Charge transfer with five strictly correlated electrons on 9 sites of a square lattice

A finite lattice model has five electrons, at most one per site. The sites are A (2,0), B (0,1), C (1,1), D (2,1), E (8,0), F (6,1), G (7,1), H (8,1), J (6,2):

      A           E
  B C D       F G H
              J

The gate-screened pair energy 120(1/r − 1/√(r² + 4)) is rounded to w = 66, 36, 18, 14, 8, 3, 3, 2, 2, 2, 1, 1, 1, 1, 0, 0 at squared distances r² = 1, 2, 4, 5, 8, 16, 17, 20, 25, 26, 36, 37, 49, 50, 64, 65. For 0 ≤ x ≤ 0.8 the mean occupations are ρ = A 0.6, B 0.1 + x, C 0.4, D 0.7, E 0.2 + x, F 1 − x, G 0.8 − x, H 0.2 + x, J 1 − x. A plan is a mixture of configurations (lists of occupied sites) with these means, and V(x) is the least mean repulsion of any plan.

The pair energies are
   B  C  D E  F  G  H  J
A 14 36 66 1  3  2  1  2
B    66 18 0  1  1  0  1
C       66 1  2  1  1  2
D          1  3  2  1  3
E            14 36 66  8
F               66 18 66
G                  66 36
H                     14

Lower bounds. For a potential u on the sites, let c be the least of repulsion minus summed u over the 126 configurations. Averaging over a plan gives V(x) ≥ c + Σ u_i ρ_i(x), a line of slope u_B + u_E + u_H − u_F − u_G − u_J. Each u below is optimal at the stated x, and a configuration that attains c is in brackets.
1. At x = 0, u = (52, 0, 50, 83, 38, 130, 120, 48, 93) has c = 216 − 445 = −229 (ACFGJ) and Σuρ = 445.5 − 257x, so V ≥ 216.5 − 257x.
2. At x = 0.8, u = (56, 54, 105, 87, 54, 10, 54, 82, 0) has c = 158 − 323 = −165 (ABCEG) and Σuρ = 222.3 + 126x, so V ≥ 57.3 + 126x.
3. Lines 1 and 2 cross at x ≈ 0.42, where u = (52, 0, 51, 83, 49, 63, 53, 59, 52) has c = 125 − 257 = −132 (ABDFH) and Σuρ = 288.7 − 60x, so V ≥ 156.7 − 60x.
4. Lines 1 and 3 cross at x ≈ 0.30, where u = (52, 0, 50, 82, 49, 89, 79, 59, 52) has c = 125 − 282 = −157 (ABDFH) and Σuρ = 334.4 − 112x, so V ≥ 177.4 − 112x.
5. Lines 2 and 3 cross at x ≈ 0.53, where u = (36, 33, 84, 67, 33, 10, 33, 40, 0) has c = 158 − 219 = −61 (ABCEG) and Σuρ = 156.4 + 63x, so V ≥ 95.4 + 63x.
6. Lines 1 and 4 cross at x ≈ 0.27, where u = (52, 0, 50, 82, 18, 89, 79, 28, 52) has c = 176 − 302 = −126 (ABDFG) and Σuρ = 322 − 174x, so V ≥ 196 − 174x.
7. Lines 3 and 4 cross at x ≈ 0.40, where u = (52, 0, 51, 83, 49, 88, 78, 59, 52) has c = 125 − 282 = −157 (ABDFH) and Σuρ = 333.7 − 110x, so V ≥ 176.7 − 110x.
8. Lines 3 and 5 cross at x ≈ 0.50, where u = (51, 0, 51, 82, 48, 61, 51, 58, 51) has c = 125 − 252 = −127 (ABDFH) and Σuρ = 282.4 − 57x, so V ≥ 155.4 − 57x.
9. Lines 2 and 5 cross at x ≈ 0.60, where u = (56, 53, 104, 87, 53, 10, 53, 80, 0) has c = 158 − 319 = −161 (ABCEG) and Σuρ = 220.4 + 123x, so V ≥ 59.4 + 123x.
10. Lines 1 and 6 cross at x ≈ 0.25, where u = (52, 0, 50, 82, 18, 109, 99, 28, 72) has c = 176 − 342 = −166 (ABDFG) and Σuρ = 378 − 234x, so V ≥ 212 − 234x.
11. Lines 1 and 10 cross at x ≈ 0.20, where u = (52, 0, 50, 82, 39, 130, 120, 49, 93) has c = 162 − 391 = −229 (ACEFG) and Σuρ = 445.2 − 255x, so V ≥ 216.2 − 255x.

Upper bounds. At both ends, and wherever the highest line changes, a plan attains it:
x = 0: 0.3 ACFGJ + 0.2 ADFGJ + 0.2 DEFGJ + 0.1 ADFHJ + 0.1 BDFHJ + 0.1 CDFGJ costs 0.3·216 + 0.2·249 + 0.2·235 + 0.1·177 + 0.1·125 + 0.1·247 = 216.5.
Lines 1 and 11, x = 0.3/2 = 0.15: 0.3 ACFGJ + 0.25 BDFHJ + 0.15 ADEGJ + 0.1 ADFHJ + 0.1 CDEFG + 0.05 ADEFG + 0.05 DEFGJ costs 0.3·216 + 0.25·125 + 0.15·157 + 0.1·177 + 0.1·192 + 0.05·194 + 0.05·235 = 177.95.
Lines 11 and 10, x = 4.2/21 = 0.2: 0.3 BDFHJ + 0.2 ACFGJ + 0.2 ADEGJ + 0.1 ACFHJ + 0.1 ADEFG + 0.1 CDEFG costs 0.3·125 + 0.2·216 + 0.2·157 + 0.1·145 + 0.1·194 + 0.1·192 = 165.2.
Lines 10 and 6, x = 16/60 = 4/15: 0.3 BDFHJ + 1/6 ACFHJ + 2/15 ACEGJ + 2/15 ADEGJ + 0.1 ADEFG + 0.1 CDEFG + 1/15 ABDFG costs 0.3·125 + (1/6)·145 + (2/15)·125 + (2/15)·157 + 0.1·194 + 0.1·192 + (1/15)·176 = 149.6.
Lines 6 and 4, x = 18.6/62 = 0.3: 0.3 BDFHJ + 0.2 ACEGJ + 0.1 ABDFH + 0.1 ACFHJ + 0.1 ADEFG + 0.1 ADEGJ + 0.1 CDEFG costs 0.3·125 + 0.2·125 + 0.1·125 + 0.1·145 + 0.1·194 + 0.1·157 + 0.1·192 = 143.8.
Lines 4 and 7, x = 0.7/2 = 0.35: 0.2 ACEGJ + 0.2 BDFHJ + 0.15 ABDFH + 0.15 ADEGJ + 0.1 ACFHJ + 0.1 BDEFH + 0.1 CDEFG costs 0.2·125 + 0.2·125 + 0.15·125 + 0.15·157 + 0.1·145 + 0.1·122 + 0.1·192 = 138.2.
Lines 7 and 3, x = 20/50 = 0.4: 0.2 ABDFH + 0.2 ACEGJ + 0.2 BDEFH + 0.1 ACFHJ + 0.1 ADEGJ + 0.1 BDFHJ + 0.1 CDEGJ costs 0.2·125 + 0.2·125 + 0.2·122 + 0.1·145 + 0.1·157 + 0.1·125 + 0.1·156 = 132.7.
Lines 3 and 8, x = 1.3/3 = 13/30: 4/15 ACEGJ + 7/30 ABDFH + 0.2 BDEFH + 0.1 BDFHJ + 0.1 CDEGJ + 1/15 ADEHJ + 1/30 ACFHJ costs (4/15)·125 + (7/30)·125 + 0.2·122 + 0.1·125 + 0.1·156 + (1/15)·163 + (1/30)·145 = 130.7.
Lines 8 and 5, x = 60/120 = 0.5: 0.3 ABDFH + 0.2 ACEGJ + 0.2 BDEFH + 0.1 ACEHJ + 0.1 BDEHJ + 0.1 CDEGJ costs 0.3·125 + 0.2·125 + 0.2·122 + 0.1·132 + 0.1·112 + 0.1·156 = 126.9.
Lines 5 and 9, x = 36/60 = 0.6: 0.2 ABDFH + 0.2 ACEHJ + 0.2 BDEFH + 0.1 ABCEG + 0.1 ABDEG + 0.1 BDEHJ + 0.1 CDEHJ costs 0.2·125 + 0.2·132 + 0.2·122 + 0.1·158 + 0.1·141 + 0.1·112 + 0.1·163 = 133.2.
Lines 9 and 2, x = 2.1/3 = 0.7: 0.3 ABDEH + 0.2 BDEFH + 0.1 ABCEG + 0.1 ABCFH + 0.1 ACEHJ + 0.1 BDEHJ + 0.1 CDEHJ costs 0.3·168 + 0.2·122 + 0.1·158 + 0.1·142 + 0.1·132 + 0.1·112 + 0.1·163 = 145.5.
x = 0.8: 0.3 ABCEH + 0.3 ABDEH + 0.2 BDEFH + 0.1 BDEHJ + 0.1 CDEHJ costs 0.3·186 + 0.3·168 + 0.2·122 + 0.1·112 + 0.1·163 = 158.1.
Mixing neighbouring plans attains it in between, so V is exact throughout. Its greatest sag below its end-to-end chord is 54.6, and relative to that the largest gap was 40% with 2 lines, 9.0% with 3, 8.1% with 4, 3.4% with 5, 2.2% with 6 to 9 and 0.17% with 10.

At a kink two potentials are optimal, so their difference stops a combination of counts n from fluctuating:
x | slope | in every optimal plan
0.15 | −257 → −255 | n(EH) − n(D) = 0
0.2 | −255 → −234 | n(ABCD) = 2
4/15 | −234 → −174 | n(FGJ) = 2
0.3 | −174 → −112 | n(EH) = 1
0.35 | −112 → −110 | n(CD) − n(FG) = 0
0.4 | −110 → −60 | n(FG) = 1
13/30 | −60 → −57 | n(BC) − n(FG) = 0
0.5 | −57 → 63 | 16n(BC) − n(GH) − 12n(FJ) = 3, and also n(BC) = 1
0.6 | 63 → 123 | n(H) − n(FJ) = 0
0.7 | 123 → 126 | 2n(H) + n(BCEG) = 4
For any bias b between −57 and 63, V(x) − bx is least at x = 0.5.